A Landau-level droplet of seven spin-polarized fermions at L = 62 with inverse-square repulsion: bounds from smaller clusters

Seven spin-polarized fermions in the plane are restricted to one Landau level, with orbitals of angular momentum 0, 1, 2, … and total angular momentum L = 62, which leaves 7,190 states. A pair of relative angular momentum m (odd) has the energy V_m = 1/m, which is 1/r² in the lowest level, scaled. Bound the least interaction energy E.

Bounds are rounded outwards (lower ones down, upper ones up), the certificate's constant down, and the first term of each S(x) up. Gaps come from the printed numbers.

The energy is Σ V_m n_m, where n_m ≥ 0 is the mean number of pairs with that m, so conditions on the n_m bound it from below. The m of the 21 pairs sum to 7/2 times the part of L that isn't in the centre of mass, so Σ m n_m ≤ 7·62/2 = 217, a mean m ≤ 31/3. The optimum, on the convex hull of V_m, is n₉ = 7 and n₁₁ = 14, with V₉ = 1/9 and V₁₁ = 1/11, so E ≥ 7·(1/9) + 14·(1/11) → 2.05.

The guiding-centre structure factor at wave number √x is a mean square. Averaged over directions, that says S(x) = 3.5 exp(x/2) + Σ n_m L_m(x) ≥ 0, with Laguerre's L_m. With the first term rounded up, that optimum has S(0.3) ≈ 4.07 + 7·(−0.418) + 14·(−0.465) ≈ −5.4. Imposing it at 19 points up to x = 5 gives 2.91, at n₅ ≈ 11.61, n₇ ≈ 0.720, n₁₇ ≈ 5.43 and n₁₉ ≈ 3.24 (rounded afterwards). The rounded certificate is V_m ≥ 0.3162 − 0.01364 m + 0.03106 L_m(0.3) + 0.1498 L_m(0.4) for m = 1, 3, …, 61, so E ≥ 21·0.3162 − 0.01364·217 − 0.03106·4.07 − 0.1498·4.28 ≥ 2.91.

Clusters give another bound. Let e_k(M) be the least energy of k particles with angular momentum M. Any k of the seven have the same energy per pair as the whole, and a mean internal M ≤ 62(k − 1)/6, so the lower convex hull of e_k over all M ≤ 62 bounds that energy. Only M near the mean are listed, but the hull also takes in the others, bounded by diagonalization or by the hull for k − 1.
k = 3, mean M ≤ 62/3: for M = 16 to 25, e₃ ≥ 0.4305, 0.4269, 0.3541, 0.3541, 0.3525, 0.3007, 0.3007, 0.2997, 0.2613, 0.2613. The hull rests on M = 18 and 21, so E ≥ (21/3)·[(1/9)·0.3541 + (8/9)·0.3007] ≥ 2.14.
k = 4, mean M ≤ 31: for M = 26 to 36, e₄ ≥ 0.8515, 0.8515, 0.836, 0.8281, 0.7266, 0.7266, 0.7149, 0.7078, 0.6344, 0.6344, 0.6255. The hull rests on M = 30 and 34, so E ≥ (21/6)·[(3/4)·0.7266 + (1/4)·0.6344] ≥ 2.46.

From above, the best single configuration, in the orbitals 0, 7, 9, 10, 11, 12, 13, has n₁, n₃, …, n₁₅ ≈ 1.79, 2.87, 3.65, 2.60, 1.44, 1.11, 1.08, 1.11 and, from all its unrounded n_m, E ≤ 4.55. Diagonalization gives 0.45, 3.81, 3.67, 2.53, 1.76, 1.34, 1.23, 1.22 and E ≤ 3.56.
bound | largest matrix | E ≥ | gap/3.56 | time
pairs | 1 | 2.05 | 42% | –
pairs and S(x) | 1 | 2.91 | 18% | 40 ms
k = 3 | 52 | 2.14 | 40% | 30 ms
k = 4 | 511 | 2.46 | 31% | 0.4 s

For L = 59 to 64, the best of these methods, rerun at each L, put E in [3.07, 3.76], [3.01, 3.72], [2.96, 3.64], [2.91, 3.56], [2.86, 3.25], [2.82, 3.25].